Bounds on the spread of a π₁ hole in 2-fluoroaniline

2-Fluoroaniline, C₆H₆FN, is the planar ring C(NH₂)–C(F)–CH–CH–CH–CH, numbered 1 to 6 in that order, with N7 on C1 and F8 on C2. The ring atoms lie on a circle in the yz plane, with z pointing from its centre to C1 and numbers increasing from +z towards +y, and outside bonds are radial (120° angles within substituents). It has C1–C2 = 1.40, C2–C3 = 1.39, C3–C4 = 1.40, C4–C5 = 1.40, C5–C6 = 1.40, C6–C1 = 1.41, C1–N7 = 1.38, C2–F8 = 1.35, N–H = 1.01 and C–H = 1.09 Å. Ĥ is the Coulomb Hamiltonian of 10 π electrons (48 more are frozen) in 8 orbitals: π₁² π₂² π₃² π₄² π₅² of Hartree–Fock (RHF) in cc-pVDZ, and the 3 virtual π combinations closest to the STO-3G space. Its rounded integrals define a finite-basis problem, not the continuum one. Energies are in eV, with totals counted from E(RHF) = −384.608 Eh. The Fock levels are π₁ −18.71 (84% on F8), π₂ −14.46, π₃ −12.15 (40% on N7), π₄ −9.18 (28% on C6), π₅ −7.82 (27% on C4), π₆ 6.36 (29% on C3), π₇ 6.85 (34% on C1) and π₈ 12.64. Percentages are uncertified weights of orbitals on atoms and, below, of vectors in excitations i → a of the RHF determinant (only the largest are listed).

ψ is the lowest of 1176 ¹A′ states (in Cs). An electron is suddenly removed from π₁. Bound the probability F(t) that the ion is left less than t above ψ, from k Lanczos steps on the normalized hole state. Their diagonal and off-diagonal elements a_k and b_k are fixed by its first 2k energy moments (ψ comes from an untimed, verified diagonalization). Bounds are rounded outwards. Widths are taken from the printed bounds; other table entries, intermediate steps and diagnostics use unrounded values.

The π₁ spin orbital has occupation 0.9988, and its hole spreads over 2352 ²A″ states with mean a₁ = 18.725, against Koopmans' 18.71. The variance, b₁² = 3.703², is 19% π₁ π₅ → π₆, 14% π₁ π₄ → π₇ and 11% π₁ π₄ → π₆. By Cantelli, F(15) ≤ 3.703²/(3.703² + 3.725²) ≈ 0.498 and F(27) ≥ 8.275²/(3.703² + 8.275²) ≈ 0.833.

With a₂ = 38.514 and b₂ = 11.835, the orthonormal polynomials at t = 21 are p₁ = 2.275/3.703 = 0.6144 and p₂ = (−17.514×0.6144 − 3.703)/11.835 = −1.2221. So a line at 21 can hold at most 1/(1 + 0.6144² + 1.2221²) ≈ 0.349. It does so when the Lanczos matrix is extended to 3×3 with the diagonal element 21 − 11.835×0.6144/(−1.2221) ≈ 27, which gives the rounded weights 0.6387 at 16.9, 0.3483 at 21 and 0.0130 at 46.3. By the Chebyshev–Markov–Stieltjes inequalities, its weight below t, without and with that line, encloses the true one: F(21) is in [0.638, 0.988]. No gap is needed.

The chain goes on with (a, b) = (42.3, 9.5), (41.2, 20.5), …, and 32 steps take 170 ms. The table bounds F(t), and its last row the most that any cell of a fine partition of the energy axis can hold:
t | k = 1 | k = 2 | k = 4 | k = 8 | k = 16 | k = 32
15 | [0, 0.498] | [0, 0.207] | [0, 0.031] | [0, 0.022] | [0, 0.013] | [0.001, 0.006]
17 | [0, 0.822] | [0, 0.667] | [0, 0.360] | [0, 0.280] | [0.001, 0.191] | [0.002, 0.134]
18 | [0, 0.964] | [0, 0.963] | [0.042, 0.940] | [0.076, 0.933] | [0.144, 0.923] | [0.223, 0.910]
19 | [0.005, 1] | [0.147, 0.985] | [0.601, 0.947] | [0.699, 0.939] | [0.765, 0.933] | [0.825, 0.927]
20 | [0.105, 1] | [0.443, 0.987] | [0.780, 0.951] | [0.835, 0.942] | [0.866, 0.937] | [0.895, 0.931]
21 | [0.273, 1] | [0.638, 0.988] | [0.840, 0.956] | [0.876, 0.946] | [0.898, 0.939] | [0.914, 0.933]
23 | [0.571, 1] | [0.812, 0.989] | [0.884, 0.967] | [0.905, 0.955] | [0.920, 0.945] | [0.925, 0.940]
27 | [0.833, 1] | [0.910, 0.993] | [0.916, 0.990] | [0.928, 0.979] | [0.934, 0.971] | [0.939, 0.959]
any one line | ≤ 1 | ≤ 0.98 | ≤ 0.94 | ≤ 0.92 | ≤ 0.90 | ≤ 0.83

Diagonalization (uncertified) finds the main lines 0.24 at 17.44 (22% π₁ hole), 0.025 at 17.76 (29% π₃ π₅ → π₆), 0.49 at 17.91 (45% π₁ hole) and 0.086 at 18.12 (19% π₅² → π₈). The widest interval left, at t = 18, is 0.09 eV from the line at 17.91. No line has half the weight, but 32 steps do not prove it.

For each hole, the same bounds on F at a window's two ends bound the weight in it:
hole | occupation | a₁ | b₁ | k | heaviest Ritz line | window | weight in it
π₁ | 0.999 | 18.72 | 3.70 | 32 | 0.825 at 17.83 | 16 to 20 | [0.877, 0.929]
π₂ | 0.991 | 14.59 | 3.37 | 32 | 0.687 at 12.94 | 11 to 15 | [0.704, 0.796]
π₃ | 0.988 | 12.36 | 3.30 | 32 | 0.808 at 11.11 | 9 to 13 | [0.807, 0.824]
π₄ | 0.963 | 9.87 | 3.11 | 32 | 0.920 at 9.04 | 7 to 11 | [0.919, 0.921]
π₅ | 0.968 | 8.38 | 3.28 | 32 | 0.943 at 7.65 | 6 to 10 | [0.942, 0.943]